The order of the low levels of BLi⁶⁺ at R = 0.8 bohr

Two electrons move in the continuum around fixed nuclei: B and Li are a distance R apart, where R = 0.8. In atomic units Ĥ = h₁ + h₂ + 1/r₁₂, with h = −∇²/2 − 5/r_B − 3/r_Li. Energies omit the nuclear repulsion, 15/0.8 = 18.75. The point group is C∞v, of whose rotations about the z axis only multiples of 45° are used to sort the states. Levels are numbered 1¹Σ⁺, 2¹Σ⁺, … in each sector. How much of their order can be proved?

Bounds are rounded outwards (lower ones down, upper ones up). Gaps come from the printed numbers.

The states of h below −1.53 are counted by the eigenvalues above 1 of its Birman–Schwinger kernel. Expanding that in 1300 Sturmians, with a bound on the rest, shows that eigenvalue number 31 is at most 0.966, so there are only 30: 10×σ + 6×π + 3×δ + φ. Gaussian orbitals |i⟩ approximate those, and 3×σ + 2×π more allow for correlation. Bounds on their residuals prove h ≥ Σ eᵢ|i⟩⟨i| − 1.53(1 − P), where P projects on all 37. These are the main ones used below, with their radius about the centre of charge, their mean inverse distance from each kind of centre (which shows where they sit) and their e:

orbital | √⟨r²⟩ | ⟨1/r_B⟩ | ⟨1/r_Li⟩ | e
1σ | 0.438 | 4.88 | 1.37 | −16.376
2σ | 0.661 | 1.62 | 3.25 | −9.943
1π | 0.893 | 1.43 | 1.17 | −6.193
3σ | 1.21 | 1.37 | 0.81 | −5.316
4σ | 1.2 | 1.19 | 1.26 | −4.174
5σ | 1.6 | 0.80 | 1.05 | −3.861
2π | 1.4 | 0.91 | 0.94 | −3.662
1δ | 1.6 | 0.77 | 0.73 | −3.253
3π | 2.0 | 0.71 | 0.63 | −3.001
6σ | 2.4 | 0.67 | 0.48 | −2.667

Without repulsion a configuration has its bare energy, the sum of its e. A state with an electron outside P is only known to lie above −16.376 − 1.53 = −17.906, a ceiling on every bound from these orbitals. Bazley's projection restores part of the repulsion: by Cauchy–Schwarz, 1/r₁₂ is at least the operator that is (Q r₁₂ Q)⁻¹ on a set Q of configurations and 0 elsewhere, so that replacement lowers every level. Here Q holds all 1369 products, and the true Ĥ in the same space gives upper bounds (19 s). Each gap is relative to the level's distance below the one-electron ion at −16.374.

level | leading configuration (uncertified) | its bare energy | lower | upper | gap
1¹Σ⁺ | (1σ)² 98% | −16.376 − 16.376 = −32.752 | −30.136 | −29.868 | 2.0%
1³Σ⁺ | 1σ 2σ over 99% | −16.376 − 9.943 = −26.319 | −25.090 | −25.068 | 0.25%
2¹Σ⁺ | 1σ 2σ 98% | −16.376 − 9.943 = −26.319 | −24.775 | −24.664 | 1.3%
1³Π | 1σ 1π 98% | −16.376 − 6.193 = −22.569 | −21.379 | −21.345 | 0.68%
1¹Π | 1σ 1π 97% | −16.376 − 6.193 = −22.569 | −21.253 | −21.175 | 1.6%
2³Σ⁺ | 1σ 3σ 98% | −16.376 − 5.316 = −21.692 | −20.677 | −20.655 | 0.51%
3¹Σ⁺ | 1σ 3σ 95% | −16.376 − 5.316 = −21.692 | −20.554 | −20.486 | 1.7%
3³Σ⁺ | 1σ 4σ 56% | −16.376 − 4.174 = −20.550 | −19.621 | −19.580 | 1.3%
4¹Σ⁺ | 1σ 5σ 90% | −16.376 − 3.861 = −20.237 | −19.550 | −19.468 | 2.7%
4³Σ⁺ | 1σ 5σ 57% | −16.376 − 3.861 = −20.237 | −19.517 | −19.484 | 1.1%
5¹Σ⁺ | 1σ 4σ 88% | −16.376 − 4.174 = −20.550 | −19.500 | −19.441 | 1.9%
2³Π | 1σ 2π 97% | −16.376 − 3.662 = −20.038 | −19.232 | −19.196 | 1.3%
2¹Π | 1σ 2π 95% | −16.376 − 3.662 = −20.038 | −19.212 | −19.164 | 1.7%
1³Δ | 1σ 1δ 97% | −16.376 − 3.253 = −19.629 | −18.941 | −18.889 | 2.1%
1¹Δ | 1σ 1δ 97% | −16.376 − 3.253 = −19.629 | −18.939 | −18.883 | 2.2%
3³Π | 1σ 3π 96% | −16.376 − 3.001 = −19.377 | −18.756 | −18.732 | 1.0%
3¹Π | 1σ 3π 92% | −16.376 − 3.001 = −19.377 | −18.727 | −18.685 | 1.8%
5³Σ⁺ | 1σ 6σ 95% | −16.376 − 2.667 = −19.043 | −18.497 | −18.476 | 1.0%

The same calculation puts every other level at −18.463 or above, so exactly 5·1 + 4·2 + 5·3 + 4·6 = 52 states lie lower, counting each level's spin and spatial degeneracy. The proved order is 1¹Σ⁺ < 1³Σ⁺ < 2¹Σ⁺ < 1³Π < 1¹Π < 2³Σ⁺ < 3¹Σ⁺ < 3³Σ⁺ < {4¹Σ⁺, 4³Σ⁺, 5¹Σ⁺} < {2³Π, 2¹Π} < {1³Δ, 1¹Δ} < 3³Π < 3¹Π < 5³Σ⁺, with overlapping enclosures in braces.

Separate Temple–Lehmann bounds with correlated Gaussians narrow 1¹Σ⁺ to [−29.8826844, −29.8826669], 1³Σ⁺ to [−25.0702283, −25.0701669], 2¹Σ⁺ to [−24.67292, −24.67268] and 1³Π to [−21.350338, −21.349568].

Where one configuration makes up at least half of both a triplet and a singlet of the same symmetry, the best of these enclosures test Hund's rule. The means are those of the pure configuration in each spin:

configuration | levels | ⟨r₁₂⟩ | ⟨1/r₁₂⟩ | singlet − triplet | lower level
1σ 2σ | 1³Σ⁺, 2¹Σ⁺ | 0.895, 0.799 | 1.26, 1.68 | [0.3972469, 0.3975483] | triplet
1σ 1π | 1³Π, 1¹Π | 0.937, 0.868 | 1.27, 1.50 | [0.096568, 0.175338] | triplet
1σ 3σ | 2³Σ⁺, 3¹Σ⁺ | 1.10, 1.07 | 1.08, 1.30 | [0.101, 0.191] | triplet
1σ 4σ | 3³Σ⁺, 5¹Σ⁺ | 1.17, 1.15 | 1.05, 1.20 | [0.080, 0.180] | triplet
1σ 5σ | 4³Σ⁺, 4¹Σ⁺ | 1.64, 1.64 | 0.724, 0.782 | [−0.066, 0.049] | undecided
1σ 2π | 2³Π, 2¹Π | 1.37, 1.37 | 0.874, 0.918 | [−0.016, 0.068] | undecided
1σ 1δ | 1³Δ, 1¹Δ | 1.51, 1.51 | 0.768, 0.777 | [−0.050, 0.058] | undecided
1σ 3π | 3³Π, 3¹Π | 1.88, 1.87 | 0.667, 0.723 | [0.005, 0.071] | triplet